Ground-state bootstrap of coupled anharmonic modes

On the whole of ℝ², with ħ = 1, H = ½(p_x² + p_y²) + V and
  V = 0.5x² + 0.25x⁴ + y² + y⁴ + 0.5x + 0.5xy − 2y³.
Bound the ground energy E₀ on both sides.

Bounds, including derived ones, are rounded outwards (lower ones down, upper ones up). Widths, growth factors and percentages come from the printed numbers, and keep two significant digits.

The partial derivatives of V are
  V_x = x³ + x + 0.5y + 0.5
  V_y = 4y³ − 6y² + 0.5x + 2y
Stationarity, ⟨[H, O]⟩ = 0, gives
  O = xp_x: ⟨p_x²⟩ = ⟨x⁴⟩ + ⟨x²⟩ + 0.5⟨xy⟩ + 0.5⟨x⟩
  O = yp_y: ⟨p_y²⟩ = 4⟨y⁴⟩ − 6⟨y³⟩ + 0.5⟨xy⟩ + 2⟨y²⟩
  O = p_x: ⟨x³⟩ + ⟨x⟩ + 0.5⟨y⟩ + 0.5 = 0
  O = p_y: 4⟨y³⟩ − 6⟨y²⟩ + 0.5⟨x⟩ + 2⟨y⟩ = 0
So E₀ = ⟨ε⟩, with ε = 0.75x⁴ + 3y⁴ − 5y³ + x² + xy + 2y² + 0.75x.

Every state has ⟨O†O⟩ ≥ 0, and the ground state also has ⟨O†[H, O]⟩ ≥ 0, as O cannot lower its energy. For O = ∂_x + W, with a polynomial W, these are ⟨P⟩ ≥ 0 and ⟨N⟩ ≥ 0, where
  P = xV_x + W² − W_x, N = ½V_xx − 2WV_x + 0.5|∇W|², and likewise in the other variables.

From below:
  O = ∂_x + 0.4 + 1.1x + 0.2y − 0.3x²: P₁ = 1.09x⁴ − 0.66x³ − 0.12x²y + 1.97x² + 0.94xy + 0.04y² + 1.98x + 0.16y − 0.94
  O = ∂_y − 0.5 + 0.3x + 0.9y + 0.1x² + 0.1y²: P₂ = 0.01x⁴ + 0.02x²y² + 4.01y⁴ + 0.06x³ + 0.18x²y + 0.06xy² − 5.82y³ − 0.01x² + 1.04xy + 2.71y² − 0.3x − 1.1y − 0.65
  ε − 0.5P₁ − 0.5P₂ = 0.2x⁴ − 0.01x²y² + 0.995y⁴ + 0.3x³ − 0.03x²y − 0.03xy² − 2.09y³ + 0.02x² + 0.01xy + 0.625y² − 0.09x + 0.47y + 0.795
This equals 0.66 + vᵀGv, where the positive pivots of G's Gaussian elimination show that it is a sum of squares:
  v = (y², x², y, x, 1), G = [0.995, −0.005, −1.045, −0.015, −0.25; −0.005, 0.2, −0.015, 0.15, −0.053; −1.045, −0.015, 1.125, 0.005, 0.235; −0.015, 0.15, 0.005, 0.126, −0.045; −0.25, −0.053, 0.235, −0.045, 0.135], pivots ≈ 1.0, 0.20, 0.025, 0.013, 0.014
Hence E₀ ≥ 0.66.

From above:
  O = ∂_x + 1.7x: N₃ = −3.4x⁴ − 1.9x² − 1.7xy − 1.7x + 1.945
  O = ∂_y + 2.8y: N₄ = −22.4y⁴ + 33.6y³ − 2.8xy − 5.2y² − 6y + 4.92
  −ε − 0.33N₃ − 0.16N₄ + 0.21V_x − 0.25V_y = 0.372x⁴ + 0.584y⁴ + 0.21x³ − 1.376y³ − 0.373x² + 0.009xy + 0.332y² − 0.104x + 0.565y − 1.32405
This equals −1.57 + vᵀGv:
  v = (y², x², y, x, 1), G = [0.584, 0, −0.688, 0, −0.24; 0, 0.372, 0, 0.105, −0.21; −0.688, 0, 0.812, 0.0045, 0.2825; 0, 0.105, 0.0045, 0.047, −0.052; −0.24, −0.21, 0.2825, −0.052, 0.24595], pivots ≈ 0.58, 0.37, 0.0015, 0.0037, 0.011
Hence E₀ ≤ 1.57.

Give weight 1 to x and y and weight 2 to each momentum. Both conditions, for all O up to a total weight, and stationarity, for products of two such O, form a semidefinite program in the moments. Its least and greatest ⟨H⟩ bound E₀, and its duals are checked exactly. The width between the bounds is relative to the zero-point energy, E₀ − min V ≈ 1.46.

constraints | free moments | lower | upper | width | seconds
⟨V⟩ with position moments only | 14 | −0.4191 | none | — | 0.02
weight 2, without ⟨O†[H, O]⟩ ≥ 0 | 11 | 0.71 | none | — | 0.03
weight 2 (8 operators) | 17 | 0.71 | 1.52 | 0.55 | 0.04
weight 3 (16 operators) | 35 | 1.0374 | 1.089 | 0.035 | 0.1
weight 4 (30 operators) | 52 | 1.042630 | 1.0438 | 8.0×10⁻⁴ | 0.5
weight 5 (50 operators) | 85 | 1.04265679 | 1.0426591 | 1.6×10⁻⁶ | 3
weight 6 (80 operators) | 115 | 1.04265686 | 1.04265688 | 1.4×10⁻⁸ | 13

Trial states give E₀ ≤ 1.0517 (Hartree product) and E₀ ≤ 1.04265687 (44 oscillator states a variable). The bootstrap's upper bound passes the first at weight 4.

With constraints left out at weight 4, each bound's distance from the opposite end of the best interval, [1.04265686, 1.04265687], grows by the factor in brackets:

restriction | lower | upper
no O above weight 2 mixes variables | 1.042557 (×3.7) | 1.0442 (×1.3)
⟨O†O⟩ only without momenta | 0.85 (×7200) | 1.17 (×110)
⟨O†[H, O]⟩ ≥ 0 only to weight 3, stationarity kept | 1.0384 (×160) | 1.089 (×41)
no O of weight 4 acts on x | 1.04176 (×33) | 1.0474 (×4.1)
no O of weight 4 acts on y | 1.0383 (×160) | 1.085 (×37)

The same constraints bound other means. The further columns are uncertified.

mean of | certified at weight 4 | a loose optimum at weight 2, without ⟨O†[H, O]⟩ ≥ 0 | Hartree product state
x | [−0.37983, −0.37931] | −0.33 | −0.38
y | [0.5804, 0.5823] | 0.53 | 0.58
x² | [0.48110, 0.48147] | 0.51 | 0.48
y² | [0.6657, 0.6680] | 0.80 | 0.66
xy | [−0.25752, −0.25656] | −0.26 | −0.22
x⁴ | [0.59870, 0.59952] | 0.44 | 0.59
p_x² | [0.76193, 0.76223] | 0.65 | 0.76

The variance of y is at least 0.326, so the dipole sum rule makes its polarizability at least 4 × 0.326² ≥ 0.425. A Gaussian with variances 0.32 and 0.3, centred at (−0.37, 0.57), gives E₀ ≤ 1.0814, above the best upper bound by 2.7% of the zero-point energy. The harmonic approximation min V + ½Σω, with min V ≈ −0.419 and ω ≈ 1.52, 1.97, gives 1.326, which is provably too high.